A donor in a parabolic wire

The confinement has ω_x = 0.75 and ω_y = 0.75. In effective atomic units and without spin, H = ½p² + (9/32)x² + (9/32)y² − 1/r. Enclose E, the second level with L_z = m = 2 and odd parity under z → −z, in the 3D continuum.

Bounds, including intermediate ones, are rounded outwards (lower ones down, upper ones up). Gaps and percentages come from the printed numbers.

Expanded, H = H₀ − 1/r with H₀ = ½p² + (9/32)ρ², where ρ² = x² + y². Its transverse frequency is 0.75. Its spectrum in the sector starts at E₀ = 3·0.75 = 2.25.

Dropping the harmonic terms leaves the Coulomb level n = 5, so E ≥ −1/50. The tangent (9/32)ρ² ≥ 1.49812 − 1.995/ρ² turns |m| = 2 into 0.1 and n into 3.1, so E ≥ 1.44609. Giving 0.06p² to the attraction puts its level n = 5 at −0.02/0.12. Then H₀ − 0.06p² starts at 2.25·√0.88 ≥ 2.11068. Together, E ≥ 1.94401.

To prove E ≥ ε, show that H − ε has at most one negative eigenvalue. For a share t of the kinetic energy, write H − ε = [t(p² + λ²)/2 − 1/r] + W. The bracket is diagonal in the Sturmians, which are Coulomb functions with the common exponent λ and ⟨1/r⟩ = 1. Its entries are tλn − 1, with n = radial nodes + ℓ + 1, so only the first few are negative. If W ≥ 0, then W ≥ WP(PWP)⁻¹PW for any projector P (Aronszajn), and with P on a few Sturmians that leaves a finite matrix. For one function φ, with w = ⟨s, Wφ⟩ on each Sturmian s, the determinant changes sign, so that one negative eigenvalue is lifted, if ⟨φ, Wφ⟩ + Σw²/(tλn − 1) < 0. Sturmians left out of a table have w = 0.

Take t = 0.087, λ = 2 and ε = 1.97. Then H₀ − 0.0435p² starts at 2.25·√0.913 ≥ 2.1498. That is at least ε + tλ²/2 = 2.144, so W ≥ 0. For the single Sturmian φ with nℓ = 5f,
  Wφ = [9.13/r − 3.97 + (9/32)ρ²]φ.
The table has each operator's element between s and φ at λ = 1. By scaling, w is their sum with the weights −3.97/2 = −1.985 and 0.28125/2³ ≈ 0.035156, plus 9.13 for s = φ.
s (nℓ) | overlap | ρ² | w | tλn − 1 | w²/(tλn − 1)
4f | −√2 | −45√2 | 0.5699 | −0.304 | −1.068
5f | 5 | 150 | 4.478 | −0.13 | −154.2
6f | −3√2/2 | −105√2 | −1.010 | 0.044 | 23.18
6h | 0 | 15√10 | 1.668 | 0.044 | 63.23
7f | 0 | 18√15 | 2.451 | 0.218 | 27.56
7h | 0 | −9√30 | −1.733 | 0.218 | 13.78
8f | 0 | −√165 | −0.4516 | 0.392 | 0.5203
8h | 0 | √195 | 0.4909 | 0.392 | 0.6148
The last column and ⟨φ, Wφ⟩ = 4.478 add up to −22 < 0. That lifts one of the two negative eigenvalues, so E ≥ 1.97.

Now P takes all Sturmians with n ≤ N. The upper bound is Rayleigh–Ritz's in the same shells, with its own λ, and both are checked in interval arithmetic.
N | functions | λ | t | lower | upper | gap/binding | seconds, given λ
5 | 2 | 1.8 | 0.093 | 1.99 | 4.1 | 27 | 0.01
6 | 4 | 1.5 | 0.11 | 1.99 | 3.3 | 17 | 0.01
8 | 9 | 2 | 0.063 | 2.05 | 2.71 | 8.5 | 0.02
10 | 16 | 2 | 0.052 | 2.086 | 2.50 | 5.3 | 0.02
13 | 30 | 2.5 | 0.032 | 2.113 | 2.38 | 3.4 | 0.02
17 | 56 | 2.5 | 0.026 | 2.139 | 2.28 | 1.8 | 0.03
23 | 110 | 2 | 0.031 | 2.152 | 2.210 | 0.74 | 0.04
31 | 210 | 2.5 | 0.021 | 2.157 | 2.183 | 0.33 | 0.1
43 | 420 | 3 | 0.0146 | 2.1670 | 2.1735 | 0.083 | 1
54 | 676 | 3 | 0.014 | 2.1705 | 2.1721 | 0.021 | 1
The binding energy obeys 0.0779 ≤ E₀ − E ≤ 0.0795, and relative gaps use its lower end. The earlier lower bounds fall short of the best upper one by 2810% (free atom), 932% (tangent), 293% (shared kinetic energy) and 259% (one-function projection).

Keeping only the lowest angular momenta, at N = 31 and the same λ, with t searched afresh:
max ℓ | its weight in ψ at N = 54 (uncertified) | lower | upper
3 | 0.0883 | 1.99 | 3.6
5 | 0.0452 | 2.04 | 2.98
7 | 0.0816 | 2.083 | 2.65
9 | 0.1245 | 2.105 | 2.48
11 | 0.1404 | 2.122 | 2.38

The best Ritz function's moments (uncertified) are ⟨1/r⟩ ≈ 0.134, ⟨ρ²⟩ ≈ 3.98 and ⟨z²⟩ ≈ 96.9.

Other levels, bounded the same way:
sector | level | lower | upper | level − E ≥ | ≤
m = 0, even in z | 1 | −0.185359 | −0.185356 | −2.357459 | −2.355856
m = 0, odd in z | 1 | 0.468099 | 0.468100 | −1.704001 | −1.702400
m = 1, even in z | 1 | 0.964654 | 0.964655 | −1.207446 | −1.205845
m = 2, odd in z | 1 | 2.048524 | 2.048529 | −0.123576 | −0.121971

Varying a factor on the confining frequencies:
factor | E₀ | binding at least | at most
0.3 | 0.675 | 0.063447 | 0.063508
0.7 | 1.575 | 0.0734 | 0.0758
1 | 2.25 | 0.0779 | 0.0795